Entropy of ternary arrays with restricted plaquette sums

Each site of the infinite square lattice holds 0, 1 or 2, and every 2×2 block must sum to 0, 1 or 3. All such arrays have weight 1. Bound κ = lim Z^(1/N), where Z sums these weights on a rectangle of N sites with free boundaries. The entropy per site is ln κ.

Bounds are rounded outwards (lower ones down, upper ones up), and the gaps between them come from the printed numbers.

Let λₙ and μₙ be the growth factors of Z per row on an open strip and on a cylinder, with rows of n sites. Building Z column by column instead uses a matrix S that is symmetric, because the weights are mirror symmetric. Rayleigh's principle for S, with half of a strip as trial vector, gives κ^(n−m) ≥ λₙ/λₘ for odd m < n, and tr Sⁿ gives κⁿ ≤ μₙ for even n (Calkin–Wilf).

Each growth factor is the top eigenvalue of a transfer matrix T. Rows equivalent under spatial symmetry form one class, as do those joined by a slash, which continue alike. Entry (i, j) sums the weights of all rows of class j that can follow one of class i. Rows that are forbidden, or that nothing can follow, are left out.

Strip of 1, on 0, 1, 2: T = [1 1 1; 1 1 1; 1 1 1], so λ₁ = 3.
Strip of 2, on 00, 01, 02/11, 12: T = [1 2 0 2; 1 0 3 0; 0 2 0 0; 1 0 0 0] has the characteristic factor x⁴ − x³ − 10x² + 6x + 12, so λ₂ ≈ 3.1785. Closing it changes nothing, so μ₂ = λ₂.
Strip of 3, on 000, 001, 002, 010/101, 011/102, 012, 020/111/202, 021/112, 121/212: T = [1 2 0 2 0 2 0 0 2; 1 1 1 0 2 0 0 2 0; 0 1 0 2 0 1 0 0 0; 1 0 2 0 0 0 3 0 0; 0 1 0 0 2 0 0 0 0; 1 0 1 0 0 0 0 0 0; 0 0 0 2 0 0 0 0 0; 0 1 0 0 0 0 0 0 0; 1 0 0 0 0 0 0 0 0] maps (50, 32, 24, 30, 12, 16, 13, 7, 11) to (228, 144, 108, 137, 56, 74, 60, 32, 50), so 144/32 ≤ λ₃ ≤ 56/12. Numerically, λ₃ ≈ 4.5544.
Cylinder of 3, on 000, 001, 002: T = [1 3 0; 1 0 1; 0 1 0] has the characteristic factor x³ − x² − 4x + 1, so μ₃ ≈ 2.4605.
Cylinder of 4, on 0000, 0001, 0002, 0011, 0012, 0101, 0102/0111, 0112, 0121, 0202/1111, 0212/1112, 1212: T = [1 4 0 0 0 2 0 0 4 0 0 2; 1 1 1 0 2 0 2 0 0 0 2 0; 0 1 0 0 0 2 0 0 1 0 0 0; 0 0 0 2 0 0 0 2 0 0 0 0; 0 1 0 0 1 0 0 0 0 0 0 0; 1 0 4 0 0 0 0 0 0 3 0 0; 0 1 0 0 0 0 2 0 0 0 0 0; 0 0 0 1 0 0 0 0 0 0 0 0; 1 0 1 0 0 0 0 0 0 0 0 0; 0 0 0 0 0 2 0 0 0 0 0 0; 0 1 0 0 0 0 0 0 0 0 0 0; 1 0 0 0 0 0 0 0 0 0 0 0], so μ₄ ≈ 5.3465.

Each eigenvalue lies between a Rayleigh quotient and the largest ratio (Tv)ᵢ/vᵢ of a positive vector (Collatz–Wielandt), and what follows uses those enclosures unrounded, or the exact values. The table takes the best m, and gives the least gap so far in ln κ over the entropy, Δ ≈ 0.372 per site.
n | m | κ ≥ | κ ≤ | gap/Δ | time
2 | 1 | 1.0595 | 1.7829 | 140% | <0.01 s
3 | 1 | 1.2321 | – | 99.3% | <0.01 s
4 | 3 | 1.4265 | 1.5207 | 17% | <0.01 s
5 | 3 | 1.4363 | – | 15% | <0.01 s
6 | 5 | 1.4463 | 1.4738 | 5.1% | 0.01 s
7 | 5 | 1.4483 | – | 4.7% | <0.01 s
8 | 7 | 1.4490 | 1.4599 | 2.0% | 0.08 s
9 | 7 | 1.4499 | – | 1.8% | 0.07 s
10 | 7 | 1.4498 | 1.4546 | 0.87% | 0.8 s
11 | 9 | 1.4501 | – | 0.83% | 1 s
12 | 9 | 1.4500 | 1.4524 | 0.43% | 14 s

Parity matters here: μ₃^(1/3) = 1.350 is below κ.

Altogether 1.4501 ≤ κ ≤ 1.4524, so 0.3716 ≤ ln κ ≤ 0.3733. With activities exp(∓0.1) for state 2, μ₁₂ gives κ ≤ 1.4435 and κ ≤ 1.4622. By convexity, with κ ≥ 1.4501, its share ρ of the sites obeys 0.045 ≤ ρ ≤ 0.084.